Adsorbed layer on the stuffed kagome lattice, with V₁, V₁′, ε_A and ε_B

The infinite stuffed kagome lattice consists of the integer points (x, y), of type A where x and y are both even and B elsewhere, with metric R² = x² + xy + y². Each site has an occupation n = 0 or 1, and H = Σ V nᵢnⱼ, counting each pair once, with couplings labelled by symmetry class. A particle also costs ε_A on type A and ε_B on type B. The particles model adatoms on the top (A) and bridge (B) sites of a close-packed layer, ignoring any lower symmetry of the substrate.

class | R² | example | pairs per site
1 | 1 | (0,0) to (1,0), A–B | 3/2
1′ | 1 | (1,0) to (0,1), B–B | 3/2

Bound the least energy per site E₀ at each coverage θ from 0 to 1, for (V₁, V₁′, ε_A, ε_B) = (6, 4, 5, 0), (10, 9, 4, 0), (8, 7, 0, 3), (6, 1, 0, 1), (3, 1, 0, 0) and (5, 1, 5, 0).

With spatial averages θ = ⟨n⟩ and P = ⟨nᵢnⱼ⟩, the energy per site is E = (3/2)V₁P₁ + (3/2)V₁′P₁′ + (1/4)ε_A θ_A + (3/4)ε_B θ_B. An inequality that holds in every state of a small cluster can be averaged over all the cluster's symmetry images. That makes it a linear constraint on these moments in any configuration, periodic or not. Below, a, b, c, … are the values on a cluster's sites, in order, and brackets give the classes of their pairs. Coexisting domains of two structures attain the chord between their points (θ, E). Kanamori's method proves a chord to be E₀ by writing E minus the chord as a sum of nonnegative terms. Overall θ = (θ_A + 3θ_B)/4.

For (6, 4, 5, 0), E = (5/4)θ_A + 9P₁ + 6P₁′. A search of periodic cells suggests these structures, with moments (θ_A, θ_B, P₁, P₁′):
I: the empty lattice; (0, 0, 0, 0); θ = 0, E = 0
II: particles only at (1,0), with periods (2,0), (0,2) (4-site cell); (0, 1/3, 0, 0); θ = 1/4, E = 0
III: particles only where x − y ≡ 0 mod 3 (12-site √3×√3 cell); (1/3, 1/3, 0, 0); θ = 1/3, E = 5/12
IV: particles only where x + y ≡ 1 mod 2 (4-site cell); (0, 2/3, 0, 1/3); θ = 1/2, E = 2
V: vacancies on type A and particles on type B; (0, 1, 0, 1); θ = 3/4, E = 6
VI: the full lattice; (1, 1, 1, 1); θ = 1, E = 65/4

Chord I–II is exact, as E = (5/4)θ_A + 9P₁ + 6P₁′ ≥ 0.
On the equilateral triangle a (1,0), b (0,1), c (1,1) [types BBB; all pairs in class 1′], the integer N = a+b+c has ⟨N⟩ = 3θ_B and ⟨N²⟩ = 3θ_B + 6P₁′, so (N−1)(N−2) ≥ 0 gives L₁ = 1 − 3θ_B + 3P₁′ ≥ 0.
Chord II–III is exact, as E − (5θ − 5/4) = (5/4)L₁ + 9P₁ + (9/4)P₁′ ≥ 0.
On the equilateral triangle a (0,0), b (1,0), c (0,1) [types ABB; ab, ac in class 1; bc in 1′], (a+b+c−1)(a+b+c−2) ≥ 0 gives L₂ = 1 − θ_A − 2θ_B + 2P₁ + P₁′ ≥ 0.
Chord III–IV is exact, as E − ((19/2)θ − 11/4) = (13/8)L₁ + (9/8)L₂ + (27/4)P₁ ≥ 0.
On (1,0), (0,1) [types BB; in class 1′], L₃ = ⟨(1−a)(1−b)⟩ = 1 − 2θ_B + P₁′ ≥ 0.
Chord IV–V is exact, as E − (16θ − 6) = (9/2)L₂ + (3/2)L₃ + (7/4)θ_A ≥ 0.
On (0,0), (1,0) [types AB; in class 1], L₄ = ⟨(1−a)(1−b)⟩ = 1 − θ_A − θ_B + P₁ ≥ 0.
Chord V–VI is exact, as E − (41θ − 99/4) = 6L₃ + 9L₄ + (39/4)(1 − θ_B) ≥ 0.

So at chemical potential μ the ground state has θ = 1/4 for 0 < μ < 5, θ = 1/3 for 5 < μ < 19/2, θ = 1/2 for 19/2 < μ < 16 and θ = 3/4 for 16 < μ < 41. A linear program at fixed θ also bounds E₀, starting from the range that the one-site moments leave each term alone (Fréchet's inequalities). The table gives its bound at the θ of II, III, IV and V as larger clusters are admitted, and the worst gap there, relative to the 27/8 by which V beats a random arrangement with the same θ, which has E = 75/8.

θ | 1/4 | 1/3 | 1/2 | 3/4 | gap
each term alone (Fréchet) | 0 | 0 | 5/8 | 6 | 41%
plus L on ≤ 3 sites | 0 | 5/12 | 2 | 6 | 0

For (10, 9, 4, 0), E = θ_A + 15P₁ + (27/2)P₁′. The candidates are:
I: θ = 0, E = 0
II: θ = 1/4, E = 0
III: θ = 1/3, E = 1/3
IV: θ = 1/2, E = 9/2
VII: vacancies only where x − y ≡ 0 mod 3 (12-site √3×√3 cell); (2/3, 2/3, 1/3, 1/3); θ = 2/3, E = 61/6
V: θ = 3/4, E = 27/2
VI: θ = 1, E = 59/2

Chord I–II is exact, as E = θ_A + 15P₁ + (27/2)P₁′ ≥ 0.
Chord II–III is exact, as E − (4θ − 1) = L₁ + 15P₁ + (21/2)P₁′ ≥ 0.
Chord III–IV is exact, as E − (25θ − 8) = (11/4)L₁ + (21/4)L₂ + (9/2)P₁ ≥ 0.
Chord IV–VII is exact, as E − (34θ − 25/2) = (1/2)L₁ + (15/2)L₂ + (9/2)L₃ ≥ 0.
Chord VII–V is exact, as E − (40θ − 33/2) = 6L₂ + (15/2)L₃ + 3L₄ ≥ 0.
Chord V–VI is exact, as E − (64θ − 69/2) = (27/2)L₃ + 15L₄ + 6(1 − θ_B) ≥ 0.
So θ = 1/4 for 0 < μ < 4, θ = 1/3 for 4 < μ < 25, θ = 1/2 for 25 < μ < 34, θ = 2/3 for 34 < μ < 40 and θ = 3/4 for 40 < μ < 64.

For (8, 7, 0, 3), E = (9/4)θ_B + 12P₁ + (21/2)P₁′. The candidates are:
I: θ = 0, E = 0
VIII: particles on type A and vacancies on type B; (1, 0, 0, 0); θ = 1/4, E = 0
III: θ = 1/3, E = 3/4
IX: particles only where y ≡ 0 mod 2 (4-site cell); (1, 1/3, 1/3, 0); θ = 1/2, E = 19/4
VII: θ = 2/3, E = 9
V: θ = 3/4, E = 51/4
VI: θ = 1, E = 99/4

Chord I–VIII is exact, as E = (9/4)θ_B + 12P₁ + (21/2)P₁′ ≥ 0.
Chord VIII–III is exact, as E − (9θ − 9/4) = (9/4)L₂ + (15/2)P₁ + (33/4)P₁′ ≥ 0.
Chord III–IX is exact, as E − (24θ − 29/4) = (5/4)L₁ + 6L₂ + (3/4)P₁′ ≥ 0.
Chord IX–VII is exact, as E − ((51/2)θ − 8) = (13/8)L₁ + (45/8)L₂ + (3/4)L₄ ≥ 0.
Chord VII–V is exact, as E − (45θ − 21) = (3/4)L₂ + (39/4)L₃ + (21/2)L₄ ≥ 0.
Chord V–VI is exact, as E − (48θ − 93/4) = (21/2)L₃ + 12L₄ + (3/4)(1 − θ_B) ≥ 0.
So θ = 1/4 for 0 < μ < 9, θ = 1/3 for 9 < μ < 24, θ = 1/2 for 24 < μ < 51/2, θ = 2/3 for 51/2 < μ < 45 and θ = 3/4 for 45 < μ < 48. At θ = 1/3 the linear program's bound, with Fréchet's inequalities always kept, drops from 3/4 to 3/8 without L₂. No other single L matters there.

For (6, 1, 0, 1), E = (3/4)θ_B + 9P₁ + (3/2)P₁′. The candidates are:
I: θ = 0, E = 0
VIII: θ = 1/4, E = 0
III: θ = 1/3, E = 1/4
IV: θ = 1/2, E = 1
V: θ = 3/4, E = 9/4
VI: θ = 1, E = 45/4

Chord I–VIII is exact, as E = (3/4)θ_B + 9P₁ + (3/2)P₁′ ≥ 0.
Chord VIII–III is exact, as E − (3θ − 3/4) = (3/4)L₂ + (15/2)P₁ + (3/4)P₁′ ≥ 0.
Chord III–IV is exact, as E − ((9/2)θ − 5/4) = (1/8)L₁ + (9/8)L₂ + (27/4)P₁ ≥ 0.
Chord IV–V is exact, as E − (5θ − 3/2) = (5/4)L₂ + (1/4)L₃ + (13/2)P₁ ≥ 0.
Chord V–VI is exact, as E − (36θ − 99/4) = (3/2)L₃ + 9L₄ + (57/4)(1 − θ_B) ≥ 0.
So θ = 1/4 for 0 < μ < 3, θ = 1/3 for 3 < μ < 9/2, θ = 1/2 for 9/2 < μ < 5 and θ = 3/4 for 5 < μ < 36.

For (3, 1, 0, 0), E = (9/2)P₁ + (3/2)P₁′. The candidates are:
I: θ = 0, E = 0
III: θ = 1/3, E = 0
IV: θ = 1/2, E = 1/2
V: θ = 3/4, E = 3/2
VI: θ = 1, E = 6

Chord I–III is exact, as E = (9/2)P₁ + (3/2)P₁′ ≥ 0.
Chord III–IV is exact, as E − (3θ − 1) = (1/4)L₁ + (3/4)L₂ + 3P₁ ≥ 0.
Chord IV–V is exact, as E − (4θ − 3/2) = L₂ + (1/2)L₃ + (5/2)P₁ ≥ 0.
Chord V–VI is exact, as E − (18θ − 12) = (3/2)L₃ + (9/2)L₄ + 6(1 − θ_B) ≥ 0.
So θ = 1/3 for 0 < μ < 3, θ = 1/2 for 3 < μ < 4 and θ = 3/4 for 4 < μ < 18.

For (5, 1, 5, 0), E = (5/4)θ_A + (15/2)P₁ + (3/2)P₁′. The candidates are:
I: θ = 0, E = 0
II: θ = 1/4, E = 0
IV: θ = 1/2, E = 1/2
V: θ = 3/4, E = 3/2
VI: θ = 1, E = 41/4

Chord I–II is exact, as E = (5/4)θ_A + (15/2)P₁ + (3/2)P₁′ ≥ 0.
Chord II–IV is exact, as E − (2θ − 1/2) = (1/2)L₁ + (3/4)θ_A + (15/2)P₁ ≥ 0.
Chord IV–V is exact, as E − (4θ − 3/2) = (3/2)L₃ + (1/4)θ_A + (15/2)P₁ ≥ 0.
Chord V–VI is exact, as E − (35θ − 99/4) = (3/2)L₃ + (15/2)L₄ + (63/4)(1 − θ_B) ≥ 0.
So θ = 1/4 for 0 < μ < 2, θ = 1/2 for 2 < μ < 4 and θ = 3/4 for 4 < μ < 35.

The searches whose results were kept took 0.4 s.